Contact wells on a network of wires

(a) A network has the vertices A, B, C, D, wires of lengths AB = 1, AC = 1 and BD = 2, and one infinite lead at B, one infinite lead at C and two infinite leads at D. A continuous ψ on it has the energy ∫ψ′² − Σgᵢψ(i)², with g = (1/2, 2, 2, −2) at the vertices. Enclose the lowest energy E₀.
(b) As in (a), with g = (1, 2, 2, −2).
(c) As in (a), with g = (2, 2, 2, −2).

Bounds are rounded outwards (lower ones down, upper ones up). Gaps and percentages come from the rounded numbers as printed.

(a) At fixed values v on the wells, the least ∫(ψ′² + κ²ψ²) is κv·Mv. A stretch of length L adds coth κL to M's diagonal at both ends and −1/sinh κL between them, and a half-line adds 1. So E₀ ≥ −κ² exactly when κM − diag g ≥ 0, and as no off-diagonal entry is positive it is enough that κ(Mv)ᵢ ≥ gᵢvᵢ for one positive v. Rational e^κ makes M rational.

κ = ln 4 gives (coth, 1/sinh) = (17/15, 8/15) for L = 1 and (257/255, 32/255) for L = 2. With v = (1, 1, 1, 1),
  (6/5) ln 4 ≥ 1/2, as (Mv)₁ = 34/15 − 8/15 − 8/15 = 6/5
  (211/85) ln 4 ≥ 2, as (Mv)₂ = −8/15 + 267/85 − 32/255 = 211/85
  (8/5) ln 4 ≥ 2, as (Mv)₃ = −8/15 + 32/15 = 8/5
  (49/17) ln 4 ≥ −2, as (Mv)₄ = −32/255 + 767/255 = 49/17
so E₀ ≥ −ln²4 > −1.922.

κ = ln 3 gives (coth, 1/sinh) = (5/4, 3/4) for L = 1 and (41/40, 9/40) for L = 2. With v = (3, 2, 6, 1),
  (3/2) ln 3 ≥ 3/2, as (Mv)₁ = 15/2 − 3/2 − 9/2 = 3/2
  (163/40) ln 3 ≥ 4, as (Mv)₂ = −9/4 + 131/20 − 9/40 = 163/40
  (45/4) ln 3 ≥ 12, as (Mv)₃ = −9/4 + 27/2 = 45/4
  (103/40) ln 3 ≥ −2, as (Mv)₄ = −9/20 + 121/40 = 103/40
so E₀ ≥ −ln²3 > −1.207.

κ = ln(11/4) gives (coth, 1/sinh) = (137/105, 88/105) for L = 1 and (14897/14385, 3872/14385) for L = 2. Then v = (1, 1, 2, 0) has Mv = (2/21, 7199/2877, 132/35, −3872/14385), and κv·Mv = (2/21 + 7199/2877 + 264/35) ln(11/4) < 1/2 + 2 + 8 = Σgv². So E₀ ≤ −ln²(11/4) < −1.023.

So −1.207 ≤ E₀ ≤ −1.023, a gap of 16% of |E₀|. Numerically (uncertified) E₀ ≈ −1.1180. On the same scale the lower bounds −1.922 and −1.207 miss it by 72% and 8.0%, and the upper by 8.5%.

(b) κ = ln 4 gives (coth, 1/sinh) = (17/15, 8/15) for L = 1 and (257/255, 32/255) for L = 2. With v = (1, 1, 1, 1),
  (6/5) ln 4 ≥ 1, as (Mv)₁ = 34/15 − 8/15 − 8/15 = 6/5
  (211/85) ln 4 ≥ 2, as (Mv)₂ = −8/15 + 267/85 − 32/255 = 211/85
  (8/5) ln 4 ≥ 2, as (Mv)₃ = −8/15 + 32/15 = 8/5
  (49/17) ln 4 ≥ −2, as (Mv)₄ = −32/255 + 767/255 = 49/17
so E₀ ≥ −ln²4 > −1.922.

κ = ln(10/3) gives (coth, 1/sinh) = (109/91, 60/91) for L = 1 and (10081/9919, 1800/9919) for L = 2. With v = (2, 1, 3, 1),
  (28/13) ln(10/3) ≥ 2, as (Mv)₁ = 436/91 − 60/91 − 180/91 = 28/13
  (17001/9919) ln(10/3) ≥ 2, as (Mv)₂ = −120/91 + 31881/9919 − 1800/9919 = 17001/9919
  (480/91) ln(10/3) ≥ 6, as (Mv)₃ = −120/91 + 600/91 = 480/91
  (309/109) ln(10/3) ≥ −2, as (Mv)₄ = −1800/9919 + 29919/9919 = 309/109
so E₀ ≥ −ln²(10/3) > −1.450.

κ = ln 3 gives (coth, 1/sinh) = (5/4, 3/4) for L = 1 and (41/40, 9/40) for L = 2. Then v = (2, 1, 3, 0) has Mv = (2, 71/40, 21/4, −9/40), and κv·Mv = (4 + 71/40 + 63/4) ln 3 < 4 + 2 + 18 = Σgv². So E₀ ≤ −ln²3 < −1.206.

So −1.450 ≤ E₀ ≤ −1.206, a gap of 20% of |E₀|. Numerically (uncertified) E₀ ≈ −1.2406. On the same scale the lower bounds −1.922 and −1.450 miss it by 55% and 17%, and the upper by 2.8%.

(c) κ = ln 5 gives (coth, 1/sinh) = (13/12, 5/12) for L = 1 and (313/312, 25/312) for L = 2. With v = (1, 1, 1, 1),
  (4/3) ln 5 ≥ 2, as (Mv)₁ = 13/6 − 5/12 − 5/12 = 4/3
  (101/39) ln 5 ≥ 2, as (Mv)₂ = −5/12 + 321/104 − 25/312 = 101/39
  (5/3) ln 5 ≥ 2, as (Mv)₃ = −5/12 + 25/12 = 5/3
  (38/13) ln 5 ≥ −2, as (Mv)₄ = −25/312 + 937/312 = 38/13
so E₀ ≥ −ln²5 > −2.60.

κ = ln 4 gives (coth, 1/sinh) = (17/15, 8/15) for L = 1 and (257/255, 32/255) for L = 2. With v = (2, 1, 2, 1),
  (44/15) ln 4 ≥ 4, as (Mv)₁ = 68/15 − 8/15 − 16/15 = 44/15
  (497/255) ln 4 ≥ 2, as (Mv)₂ = −16/15 + 267/85 − 32/255 = 497/255
  (16/5) ln 4 ≥ 4, as (Mv)₃ = −16/15 + 64/15 = 16/5
  (49/17) ln 4 ≥ −2, as (Mv)₄ = −32/255 + 767/255 = 49/17
so E₀ ≥ −ln²4 > −1.93.

κ = ln(7/2) gives (coth, 1/sinh) = (53/45, 28/45) for L = 1 and (2417/2385, 392/2385) for L = 2. Then v = (2, 1, 2, 0) has Mv = (128/45, 4643/2385, 28/9, −392/2385), and κv·Mv = (256/45 + 4643/2385 + 56/9) ln(7/2) < 8 + 2 + 8 = Σgv². So E₀ ≤ −ln²(7/2) < −1.56.

So −1.93 ≤ E₀ ≤ −1.56, a gap of 22% of |E₀|. Numerically (uncertified) E₀ ≈ −1.680. On the same scale the lower bounds −2.60 and −1.93 miss it by 55% and 15%, and the upper by 7.1%.